The order of levels in a quadratic potential with a 1/r⁴ core in three dimensions

(a) A particle in three dimensions has H = −∇² + V with V = r²/2 + 1/r⁴ (ħ²/2m = 1). Let E(n, ℓ) be the level with n radial nodes and angular momentum ℓ ≥ 0. Place E(1, 1) among the nodeless levels E(0, ℓ).
(b) Place E(1, 2) among the nodeless levels E(0, ℓ). The rest is as in (a).

Bounds are rounded outwards (lower ones down, upper ones up). Percentages come from the rounded numbers as printed.

(a) Sector ℓ = 1. Writing ψ = rYf(r), with Y a spherical harmonic, makes f a radial function in 5 dimensions, with ∇²f = f″ + 4f′/r and weight r⁴. Let ξ = P exp(−∫W dr) have one node. States that vanish at ξ's node form a subspace of codimension one, on which Barta's argument works on each side, so E(1, 1) ≥ inf U with U = Hξ/ξ = V + div W − W² + (2WP′ − ∇²P)/P and div W = W′ + 4W/r. W is chosen to cancel the pole, and primes mean d/dr. Take P = r² − 19/5 and W = 7r/10 − 4/(25r). Then
  2WP′ − ∇²P = 14r²/5 − 266/25 = (14/5)(r² − 19/5)
  V + div W − W² = r²/100 + 931/250 − 316/(625r²) + 1/r⁴
  U = r²/100 + 1631/250 − 316/(625r²) + 1/r⁴
  r⁴(U − 162/25) = r⁶/100 + 11r⁴/250 − 316r²/625 + 1 = (r² − 3)²(r²/100 + 13/125) + 71r²/2500 + 8/125 ≥ 0
so E(1, 1) ≥ 162/25 = 6.48.

Take φ = r^(3/4) e^(−3r²/8) and the orthogonal χ = (r² − 13/3)φ. Matrix elements are taken as (g, Hh) = ∫(g′h′ + Vgh). Averaging over the normalized φ², ⟨rⁿ⁺²⟩/⟨rⁿ⟩ = (2n + 13)/3, so ⟨1/r⁴⟩ = 1/5, ⟨1/r²⟩ = 1/3, ⟨r²⟩ = 13/3, ⟨r⁴⟩ = 221/9 and ⟨r⁶⟩ = 1547/9. Then
  (φ, Hφ) = ⟨17r²/16 − 9/8 + 9/(16r²) + 1/r⁴⟩ = 221/48 − 9/8 + 3/16 + 1/5 = 58/15
  (φ, Hχ) = ⟨17r⁴/16 − 347r²/48 + 111/16 − 23/(16r²) − 13/(3r⁴)⟩ = 3757/144 − 4511/144 + 111/16 − 23/48 − 13/15 = 16/45
  (χ, Hχ) = ⟨17r⁶/16 − 40r⁴/3 + 3619r²/72 − 38 + 91/(48r²) + 169/(9r⁴)⟩ = 26299/144 − 8840/27 + 47047/216 − 38 + 91/144 + 169/45 = 1774/45
  ‖χ‖² = ⟨r⁴ − 26r²/3 + 169/9⟩ = 221/9 − 338/9 + 169/9 = 52/9
The Ritz values solve (E − 58/15)(E − 887/130) = 64/2925, so E(0, 1) ≤ 4169/780 − √((1153/780)² + 64/2925) < 3.860 and E(1, 1) ≤ 4169/780 + √((1153/780)² + 64/2925) < 6.831.

Sector ℓ = 3, where ψ = r³f(r) times a harmonic and the weight is r⁸. Take f = φ = e^(−r²/3), so that f′/φ = −2r/3. Averaging over the normalized φ², ⟨rⁿ⁺²⟩/⟨rⁿ⟩ = 3(n + 9)/4, so ⟨1/r⁴⟩ = 16/315 and ⟨r²⟩ = 27/4. Then
  kinetic = ⟨4r²/9⟩ = 3
  potential = ⟨r²/2 + 1/r⁴⟩ = 27/8 + 16/315 = 8633/2520
and E(0, 3) ≤ 3 + 8633/2520 = 16193/2520 < 6.426.

Sector ℓ = 4, where ψ = r⁴f(r) times a harmonic and the weight is r¹⁰. Here H ≥ inf U with U = V + div W − W² and div W = W′ + 10W/r. For W = 7r/10,
  div W = 77/10 and W² = 49r²/100
  U = r²/100 + 77/10 + 1/r⁴
  r⁴(U − 623/80) = r⁶/100 − 7r⁴/80 + 1 = (r² − 35/6)²(r²/100 + 7/240) + 13/1728 ≥ 0
so E(0, 4) ≥ 623/80 > 7.787.

So E(0, 3) < E(1, 1) < E(0, 4), with 6.480 ≤ E(1, 1) ≤ 6.831, a width of 12% of its numerical height above E(0, 1). Numerically (uncertified), E(1, 1) ≈ 6.8036, E(0, 1) ≈ 3.8462, E(0, 3) ≈ 6.4190 and E(0, 4) ≈ 7.8095.

(b) Sector ℓ = 2. Writing ψ = r²Yf(r), with Y a spherical harmonic, makes f a radial function in 7 dimensions, with ∇²f = f″ + 6f′/r and weight r⁶. States that vanish at ξ's node form a subspace of codimension one, on which Barta's argument works on each side, so E(1, 2) ≥ inf U with U = Hξ/ξ = V + div W − W² + (2WP′ − ∇²P)/P and div W = W′ + 6W/r. Take P = r² − 5 and W = 7r/10. Then
  2WP′ − ∇²P = 14r²/5 − 14 = (14/5)(r² − 5)
  V + div W − W² = r²/100 + 49/10 + 1/r⁴
  U = r²/100 + 77/10 + 1/r⁴
  r⁴(U − 623/80) = r⁶/100 − 7r⁴/80 + 1 = (r² − 35/6)²(r²/100 + 7/240) + 13/1728 ≥ 0
so E(1, 2) ≥ 623/80 > 7.787.

Take φ = √r·e^(−3r²/8) and the orthogonal χ = (r² − 16/3)φ. Averaging over the normalized φ², ⟨rⁿ⁺²⟩/⟨rⁿ⟩ = 2(n + 8)/3, so ⟨1/r⁴⟩ = 3/32, ⟨1/r²⟩ = 1/4, ⟨r²⟩ = 16/3, ⟨r⁴⟩ = 320/9 and ⟨r⁶⟩ = 2560/9. Then
  (φ, Hφ) = ⟨17r²/16 − 3/4 + 1/(4r²) + 1/r⁴⟩ = 17/3 − 3/4 + 1/16 + 3/32 = 487/96
  (φ, Hχ) = ⟨17r⁴/16 − 95r²/12 + 21/4 − 1/(3r²) − 16/(3r⁴)⟩ = 340/9 − 380/9 + 21/4 − 1/12 − 1/2 = 2/9
  (χ, Hχ) = ⟨17r⁶/16 − 181r⁴/12 + 2177r²/36 − 101/3 − 32/(9r²) + 256/(9r⁴)⟩ = 2720/9 − 14480/27 + 8708/27 − 101/3 − 8/9 + 8/3 = 509/9
  ‖χ‖² = ⟨r⁴ − 32r²/3 + 256/9⟩ = 320/9 − 512/9 + 256/9 = 64/9
The Ritz values solve (E − 487/96)(E − 509/64) = 1/144, so E(0, 2) ≤ 2501/384 − √((553/384)² + 1/144) < 5.071 and E(1, 2) ≤ 2501/384 + √((553/384)² + 1/144) < 7.956.

Sector ℓ = 3, where ψ = r³f(r) times a harmonic and the weight is r⁸. Take f = φ = e^(−r²/3), so that f′/φ = −2r/3. Averaging over the normalized φ², ⟨rⁿ⁺²⟩/⟨rⁿ⟩ = 3(n + 9)/4, so ⟨1/r⁴⟩ = 16/315 and ⟨r²⟩ = 27/4. Then
  kinetic = ⟨4r²/9⟩ = 3
  potential = ⟨r²/2 + 1/r⁴⟩ = 27/8 + 16/315 = 8633/2520
and E(0, 3) ≤ 3 + 8633/2520 = 16193/2520 < 6.426.

Sector ℓ = 5, where ψ = r⁵f(r) times a harmonic and the weight is r¹². Here H ≥ inf U with U = V + div W − W² and div W = W′ + 12W/r. For W = 7r/10,
  div W = 91/10 and W² = 49r²/100
  U = r²/100 + 91/10 + 1/r⁴
  r⁴(U − 147/16) = r⁶/100 − 7r⁴/80 + 1 = (r² − 35/6)²(r²/100 + 7/240) + 13/1728 ≥ 0
so E(0, 5) ≥ 147/16 > 9.187.

So E(0, 3) < E(1, 2) < E(0, 5), with 7.787 ≤ E(1, 2) ≤ 7.956, a width of 5.9% of its numerical height above E(0, 2). These bounds don't place E(0, 4). Numerically (uncertified), E(1, 2) ≈ 7.9484, E(0, 2) ≈ 5.0663, E(0, 3) ≈ 6.4190, E(0, 4) ≈ 7.8095 and E(0, 5) ≈ 9.2125.